Completing the square for LiH₄⁶⁺ as a trigonal umbrella

Nucleus 1 (charge 3) is at (0,0,0); nuclei 2–4 (charge 1) are at height z = −0.48, 0.48 from the z axis, at azimuths 0°, 120° and 240°; nucleus 5 (charge 1) is at (0,0,0.8). They are held fixed. An electron in ℝ³, at distances r₁, …, r₅ from them, has H = −½Δ − 3/r₁ − 1/r₂ − 1/r₃ − 1/r₄ − 1/r₅ in atomic units. We bound its ground energy E from below by an inequality that holds point by point.

Bounds are rounded outwards (lower ones down, upper ones up), and the proved floor on W also leaves a small margin. Gaps, and the percentages of them closed, come from the printed numbers.

For any real vector field F, ‖∇ψ + Fψ‖² ≥ 0 shows that E is at least the infimum of W = V + ½div F − ½|F|², V being H's potential. With unit vectors uᵢ pointing away from the nuclei, div uᵢ = 2/rᵢ. So F = 3u₁ + u₂ + u₃ + u₄ + u₅ cancels V exactly, but reaches |F| = 7 far away and proves only E ≥ −24.5.

The point group C₃v makes the sites within {2–4} equivalent. The distances are
site | to 1 | to 2 | to 3 | to 4 | to 5
1 | 0 | 0.679 | 0.679 | 0.679 | 0.8
2 | 0.679 | 0 | 0.831 | 0.831 | 1.37
5 | 0.8 | 1.37 | 1.37 | 1.37 | 0

Keep those cusps but let F = Σ fᵢuᵢ weaken with tᵢ = rᵢ/(rᵢ + 0.8). Then V + ½div F = Σ [(fᵢ − Zᵢ)/rᵢ + ½uᵢ·∇fᵢ], Zᵢ being the charges. Tuning the coefficients, and then searching among round ones nearby, gives
f₁ = 3 − 2t₁ + 3t₁² + 6t₁(t₂+t₃+t₄) + 2.5t₁t₅,
f₂ = 1 − 2.5t₂ − 5t₂² + 2.5t₂t₁ − 0.5t₂(t₃+t₄) + t₂t₅,
f₅ = 1 − 2.5t₅ − 7t₅² + 3t₅t₁ − t₅(t₂+t₃+t₄),
and the others by symmetry. Far away every t is 1, so Σ fᵢ = 24.5 + 3×(−4) + (−8.5) = 4 and W = −8. At some nearer points, in floating point, with W from the two rounded columns before it:
point | all tᵢ | all fᵢ | V + ½div F | ½F² | W
centroid | 0.14 0.43 0.43 0.43 0.54 | 4.03 −0.78 −0.78 −0.78 −2.83 | −7.095 | 3.346 | −10.441
midway 1–2 | 0.30 0.30 0.46 0.46 0.57 | 5.27 0.07 −0.77 −0.77 −2.90 | −6.979 | 2.852 | −9.831
midway 1–5 | 0.33 0.56 0.56 0.56 0.33 | 6.28 −1.60 −1.60 −1.60 −0.83 | −5.348 | 4.229 | −9.577
midway 2–3 | 0.40 0.34 0.34 0.47 0.62 | 6.09 −0.02 −0.02 −0.70 −3.21 | −6.474 | 3.666 | −10.140
midway 2–5 | 0.27 0.46 0.53 0.53 0.46 | 5.40 −0.94 −1.40 −1.40 −1.97 | −4.774 | 5.470 | −10.244
At a nucleus W stays finite, but can depend on the direction of approach: −10.27 ± 0.04 at 1, −8.43 ± 1.30 at 2 and −7.67 ± 0.43 at 5. The lowest value that a search finds is −10.448, at the distances 0.17, 0.57, 0.57, 0.57, 0.97 from the nuclei. Points prove nothing between them, so interval arithmetic covers space, up to symmetry, with about 200000 boxes, and proves W ≥ −10.46 in all of them and beyond. Hence E ≥ −10.46.

W is concave in the coefficients, so tuning them is a convex problem. The proved floors below come from unrounded coefficients, tuned with a penalty on their size and a margin far away to spare boxes; the last column is the optimum without those, on sample points and uncertified. If ten million boxes give no proof, the penalty is raised, and the table counts only the last try. Gaps are measured from the top of −10.0894 ≤ E ≤ −10.0805, which 16 Sturmian shells give in 2.0 s.
terms in fᵢ | coefficients | E ≥ | gap/(−E) | boxes | time | optimum
tᵢ | 3 | −13.8 | 37% | 2000 | 0.1 s | −13.7
up to tᵢ² | 6 | −11.9 | 18% | 10000 | 0.2 s | −11.8
up to tᵢ⁴ | 12 | −10.94 | 8.5% | 1000000 | 1.8 s | −10.92
up to tᵢ², tᵢtⱼ | 13 | −10.27 | 1.9% | 1000000 | 5.0 s | −10.25
up to tᵢ³, tᵢtⱼ | 16 | −10.22 | 1.4% | 3000000 | 9.4 s | −10.21
up to tᵢ⁴, tᵢtⱼ, tᵢ²tⱼ, tᵢtⱼ² | 33 | −10.12 | 0.39% | 3000000 | 11 s | −10.100

From the optimum −11.8, two more powers of tᵢ close 51% of the gap, and the products tᵢtⱼ instead close 90%. Leaving out one product and its symmetric partners lowers the optimum −10.25 to −10.59 for t₁t₂ (0.679 apart), −10.40 for t₁t₅ (0.8 apart), −10.38 for t₂t₃ (0.831 apart) and −10.33 for t₂t₅ (1.37 apart).